The electron repulsion of the phenylthiyl radical from energy bounds alone

The phenylthiyl radical, C₆H₅S, is the planar ring C(S)–CH–CH–CH–CH–CH, numbered 1 to 6 in that order, with S7 on C1. The ring atoms lie on a circle in the yz plane, with z pointing from its centre to C1 and numbers increasing from +z towards +y, and outside bonds are radial. Its bonds, and their symmetric copies, are C1–C2 = 1.42, C2–C3 = 1.39, C3–C4 = 1.40, C1–S7 = 1.73 and C–H = 1.09 Å. Ĥ is the Coulomb Hamiltonian of 7 π electrons (50 more are frozen) in 7 orbitals: π₁² π₂² π₃² π₄¹ of Hartree–Fock (ROHF) in cc-pVDZ, and the 3 virtual π combinations closest to the STO-3G space. Its rounded integrals define a finite-basis problem, not the continuum one. Energies are in mEh, with totals counted from E(ROHF) = −627.650 Eh. The spin-averaged Fock levels are π₁ −520 (21% on C1), π₂ −377, π₃ −351, π₄ −177 (87% on S7), π₅ 224 (34% on C4), π₆ 230 and π₇ 447. Percentages are uncertified weights of orbitals on atoms and, below, of vectors in excitations i → a of the ROHF determinant (only the largest are listed).

ψ is the lowest of 404 ²B₁ states (in C₂v), and A is the electron repulsion, Σ1/r_ij over pairs of the 7 active electrons (in Eh). Operators are projected on these states. Enclose ⟨A⟩ in ψ from the concavity of the lowest energy of Ĥ + λA, using a sharp floor under the second level and these trial states, found anew at each λ in fixed orbitals: configuration interaction truncated by excitation rank. Bounds are rounded outwards. Widths are taken from the printed bounds; other table entries, intermediate steps and diagnostics use unrounded values.

As exceptions, the worked example's bounds on ⟨A⟩, its δ, each λ* and ratios quoted in the text come from the printed numbers. The Ritz bound U is rounded up, and Temple's L down.

The ROHF value is 5.03. A's spectrum lies between A₋ = 4.42 and A₊ = 6.78. With ψ as a trial state, the lowest ²B₁ level of Ĥ + λ(A − 5.03) obeys E₀(λ) ≤ E₀(0) + λ(⟨A⟩ − 5.03). So ⟨A⟩ is enclosed by a Ritz bound U ≥ E₀(0) and Temple's L = E − σ²/(β − E) ≤ E₀(±λ), where E and σ are a trial state's mean energy and spread. β is the second level (at λ = 0, 46% π₂ → π₄) rounded down, and is proved by an untimed Cholesky factorization after lifting the lowest state. λ is in mEh per Eh.

CISDT (239 functions) has U = −65.1. At λ = 200, L = −93.29 − 84.914²/(20 + 93.29) ≈ −157.0, so ⟨A⟩ ≥ 5.03 + (−157.0 + 65.1)/200 ≈ 4.57. At λ = −500, L = −37.81 − 18.331²/(98 + 37.81) ≈ −40.3, so ⟨A⟩ ≤ 5.03 + (−65.1 + 40.3)/500 ≈ 4.99.
λ | E | σ | β | L | ⟨A⟩
−1000 | −239.0 | 2.50 | −35 | −239.1 | ≤ 5.21
−500 | −37.8 | 18.3 | 98 | −40.3 | ≤ 4.99
−200 | −45.6 | 43.0 | 108 | −57.7 | ≤ 5.00
−100 | −54.3 | 53.0 | 91 | −73.7 | ≤ 5.12
0 | −65.2 | 63.4 | 70 | −95.0 | –
50 | −71.4 | 68.8 | 59 | −107.7 | ≥ 4.17
100 | −78.1 | 74.1 | 46 | −122.5 | ≥ 4.45
200 | −93.3 | 84.9 | 20 | −157.0 | ≥ 4.57
500 | −155.1 | 116 | −62 | −298.7 | ≥ 4.56
1000 | −319.4 | 172 | −201 | −568.6 | ≥ 4.52

Summed over excited states, the uncertified curvature −E₀″(0) is χ = 2×0.0446²/139 (46% π₂ → π₄) + 2×0.106²/434 (32% π₃ → π₆) + 2×0.0842²/552 (22% π₁ → π₅) + 2×0.0812²/577 (14% π₂² → π₄ π₅) + … ≈ 0.000223. If the uncertainty δ = U − L(0) = 29.9 and χ stayed constant, ±λ would give a width of 2δ/λ + χλ, which is least, 0.23, at λ* = √(59.8/0.000223) ≈ 520. At the two best λ, though, E − L is 64 and 2.5. Of the actual 0.42, rounding aside, about 73% comes from the errors of L, 22% from curvature and the rest from the error of U. Upper bounds E cannot replace L: doing so at λ = ±50 would claim [4.9057, 4.9161], and miss the true 4.9021.

For each trial space, trying round λ in a range set by λ*, the excitation gap and A's spread, and with the width in units of 0.124, the distance from ROHF's 5.026 to the uncertified true 4.902:
trial | dimension | ms each | δ | λ* | best λ tried | lower | upper | width
ROHF | 1 | <0.1 | 720 | 2500 | 100, −500 | A₋ | 6 | 13
CIS | 15 | 0.1 | 670 | 2500 | 100, −500 | A₋ | 6 | 13
CISD | 89 | 0.2 | 43 | 620 | 200, −500 | A₋ | 5.00 | 4.7
CISDT | 239 | 1 | 30 | 520 | 200, −500 | 4.57 | 4.99 | 3.4
CISDTQ | 361 | 3 | 0.76 | 83 | ±100 | 4.877 | 4.918 | 0.33
CISDTQ5 | 399 | 4 | 0.43 | 62 | ±50 | 4.885 | 4.915 | 0.24

From CISDT to CISDTQ5, δ shrinks 70-fold and the width 14-fold. The ROHF value, 5.0265, is first excluded by CISD, and CISDTQ5 proves that correlation in this space lowers ⟨A⟩ by 0.111 to 0.142 Eh.